Choosing moments to bound the energy of an acyclic C₁₄H₁₆ non-Kekulé diradical in the Hubbard model

The molecule is C₁₄H₁₆, with the SMILES [CH2]C(=C)C([CH2])=C(C=C)C=CC(=C)C=C. Its 14 carbons, numbered in that order, have one π orbital each, and the 13 bonds are 1–2–3, 4–5, 6–7–8, 9–10–11–12, 13–14, 2–4, 4–6, 6–9 and 11–13. The Hamiltonian is H = −t Σ hᵢⱼ + U Σ nᵢ↑nᵢ↓, where hᵢⱼ = Σσ (c†ᵢσ cⱼσ + h.c.) hops along a bond. Here t = 1 and U = 2, so energies are in units of t.

E₀ is the lowest energy of this finite lattice model with 14 π electrons. Which of 11 families of constraints raise a lower bound on it most?

Bounds are rounded outwards (lower ones down, upper ones up). Unless stated otherwise, gaps and percentages come from the printed numbers.

The Hückel levels are ±2.220, ±1.916, ±1.541, ±1, ±0.828, ±0.583 and 0 (twice), so 14 free electrons leave an open shell, with two in the two orbitals at 0, at a total of −16.18. With the interaction, the best determinant found, which breaks spin symmetry with |n↑ − n↓| up to 0.70, gives E₀ ≤ −9.8463, and a matrix-product state of bond dimension 200 gives E₀ ≤ −10.7270. Their difference, 0.8807, serves as the correlation energy.

A ground state makes the matrix ⟨A†B⟩ positive semidefinite for A, B in any list of operators, and has ⟨A†(Σnᵢ − 14)⟩ = 0, so the least ⟨H⟩ under these conditions is a lower bound. The first list has 1, cᵢσ, nᵢ, nᵢ↑nᵢ↓, cᵢ↑cᵢ↓, the spins Sᵢ and their adjoints. Averaging over spin rotations, particle–hole conjugation and the symmetry (1↔3) leaves 371 unknown moments, and the bound is −16.1756, which up to rounding is no better than dropping the interaction. No state has the optimal moments found. They make atom 2 empty, single and double with probabilities p₀ = 0.000, p₁ = 1.000 and p₂ = 0.000, for which Cauchy–Schwarz limits √(⟨h₁₂⟩² + ⟨h₂₃⟩² + ⟨h₂₄⟩²) to √(8p₁)(√p₀ + √p₂) = 0.00, yet they have √(1.322² + 1.322² + 0.702²) = 2.00.

At atom 2 the equations of motion are
  [c₂↑, H] = −c₁↑ − c₃↑ − c₄↑ + 2n₂↓c₂↑,
  [n₂↓c₂↑, H] = 2n₂↓c₂↑ − (n₂↓c₁↑ − S⁻₂c₁↓ + c†₁↓c₂↑c₂↓) − (n₂↓c₃↑ − S⁻₂c₃↓ + c†₃↓c₂↑c₂↓) − (n₂↓c₄↑ − S⁻₂c₄↓ + c†₄↓c₂↑c₂↓).
They suggest some of these 11 candidates, each taken together with adjoints, spin-rotated images and i ↔ j:
- Hubbard operators: nᵢ↓cᵢ↑ on the 14 atoms
- spin-flip hops: c†ᵢ↑cⱼ↓ on the 13 bonds
- singlet pairs: cᵢ↑cⱼ↓ − cᵢ↓cⱼ↑ on the 13 bonds
- spin-dressed electrons: Sᶻᵢcⱼ↑ + S⁻ᵢcⱼ↓ on the 13 bonds
- pair-dressed holes: c†ⱼ↓cᵢ↑cᵢ↓ on the 13 bonds
- electron triples: cᵢ↑cᵢ↓cⱼ↑ on the 13 bonds
- distant spin dressings: Sᶻᵢcₖ↑ + S⁻ᵢcₖ↓ on the 16 pairs i, k two bonds apart
- distant hops: c†ᵢσ cₖσ′ on the 16 pairs i, k two bonds apart
- two-site density matrices: ρ ⪰ 0 on the 13 bonds
- three-site density matrices: ρ ⪰ 0 on the 16 connected triples
- stationarity conditions: ⟨[H, A†B]⟩ = 0, true of any eigenstate, for A and B of the form cᵢ↑ or nᵢ↓cᵢ↑

Each round tries every candidate left. The table gives the share of the remaining gap that it closes, and the best is kept. A row ends when its family is kept. We stop after six rounds. Figures for sets whose bounds aren't printed use unrounded values.

candidate | round 1 | round 2 | round 3 | round 4 | round 5 | round 6
Hubbard operators | 87%
spin-flip hops | 8% | 0% | 7% | 0.2% | 3% | 1%
singlet pairs | 47% | 0% | 0% | 0% | 5% | 1%
spin-dressed electrons | 0% | 58%
pair-dressed holes | 54% | 9% | 4% | 5% | 19%
electron triples | 0% | 0% | 0% | 0% | 0% | 0.2%
distant spin dressings | 0% | 43% | 48%
distant hops | 0% | 0% | 16% | 0% | 0% | 0%
two-site density matrices | 40% | 0% | <0.1% | <0.1% | 0% | 0%
three-site density matrices | 72% | 26% | 36% | 6%
stationarity conditions | 0% | 0% | 2% | 0.5% | 4% | 3%

round | added | moments | largest block | seconds for the kept set | E₀ ≥ | gap/correlation energy
1 | Hubbard operators | 486 | 26 | 0.3 | −11.4581 | 83%
2 | spin-dressed electrons | 871 | 50 | 0.6 | −11.0327 | 35%
3 | distant spin dressings | 1672 | 79 | 3.2 | −10.8873 | 18%
4 | three-site density matrices | 2068 | 79 | 7.7 | −10.8772 | 17%
5 | pair-dressed holes | 2821 | 103 | 14 | −10.8492 | 14%
6 | stationarity conditions | 2917 | 103 | 20 | −10.8450 | 13%

The spin-dressed electrons work together with the Hubbard operators: they raise the bound by under 0.001 in round 1, but by 0.4254 in round 2. Once the Hubbard operators are in, the gain from three-site density matrices falls from 3.923 to 0.192. Leaving one family out of the final set multiplies its gap by 2.7 (Hubbard operators), 2.1 (spin-dressed electrons), 1.31 (distant spin dressings), 1.23 (three-site density matrices), 1.22 (pair-dressed holes) and 1.04 (stationarity conditions).

Here are some uncertified moments of the optima found, beside the symmetry-averaged trial state's. Spin correlations are left out where the energy needn't fix them yet.

moment | round 1 | round 2 | round 6 | trial state
⟨n₁↑n₁↓⟩ | 0.076 | 0.095 | 0.103 | 0.104
⟨n₂↑n₂↓⟩ | 0.173 | 0.177 | 0.182 | 0.184
⟨n₄↑n₄↓⟩ | 0.162 | 0.174 | 0.178 | 0.183
⟨n₅↑n₅↓⟩ | 0.101 | 0.118 | 0.121 | 0.129
⟨n₆↑n₆↓⟩ | 0.145 | 0.166 | 0.170 | 0.179
⟨h₁₂⟩ | 1.230 | 1.202 | 1.205 | 1.208
⟨h₂₄⟩ | 0.738 | 0.756 | 0.721 | 0.717
⟨h₄₅⟩ | 1.408 | 1.399 | 1.411 | 1.417
⟨h₄₆⟩ | 0.882 | 0.887 | 0.881 | 0.880
⟨h₆₇⟩ | 0.961 | 0.940 | 0.909 | 0.910
⟨S₁·S₂⟩ | – | −0.291 | −0.267 | −0.266
⟨S₂·S₄⟩ | – | −0.113 | −0.084 | −0.081
⟨S₄·S₅⟩ | – | −0.354 | −0.350 | −0.343
⟨S₄·S₆⟩ | – | −0.172 | −0.137 | −0.125

The mean occupations per one-electron orbital, each rounded on its own, are:

level | round 1 | round 2 | round 6 | trial state
−2.220 | 1.976 | 1.959 | 1.959 | 1.960
−1.916 | 1.968 | 1.951 | 1.951 | 1.951
−1.541 | 1.951 | 1.938 | 1.936 | 1.936
−1.000 | 1.894 | 1.905 | 1.905 | 1.905
−0.828 | 1.856 | 1.884 | 1.865 | 1.869
−0.583 | 1.759 | 1.823 | 1.835 | 1.844
0.000 | 1.000 | 1.000 | 1.000 | 1.000
0.583 | 0.241 | 0.177 | 0.165 | 0.156
0.828 | 0.144 | 0.116 | 0.135 | 0.132
1.000 | 0.106 | 0.095 | 0.095 | 0.095
1.541 | 0.049 | 0.062 | 0.064 | 0.064
1.916 | 0.032 | 0.049 | 0.049 | 0.049
2.220 | 0.024 | 0.041 | 0.041 | 0.040

With the multipliers checked in interval arithmetic, the families kept give −10.8450 ≤ E₀ ≤ −10.7270. For other values of U, here is the bracket with the first list and Hubbard operators, and the share of it that one more family closes.

U | 1 | 4 | 8 | 16
E₀ ≤ | −13.154 | −7.385 | −4.242 | −2.212
E₀ ≥ | −13.515 | −8.607 | −5.533 | −3.094
spin-flip hops | 0% | 0% | 0% | 0%
singlet pairs | 0% | 0% | 0% | 0%
spin-dressed electrons | 59% | 57% | 58% | 60%
pair-dressed holes | 11% | 7% | 5% | 2%
electron triples | 0% | 0% | 0% | 0%
distant spin dressings | 50% | 33% | 22% | 11%
distant hops | 0% | 0% | 0% | 0%
two-site density matrices | 0% | 0% | 0% | 0%
three-site density matrices | 27% | 30% | 37% | 43%
stationarity conditions | 0% | 0% | 0% | 0%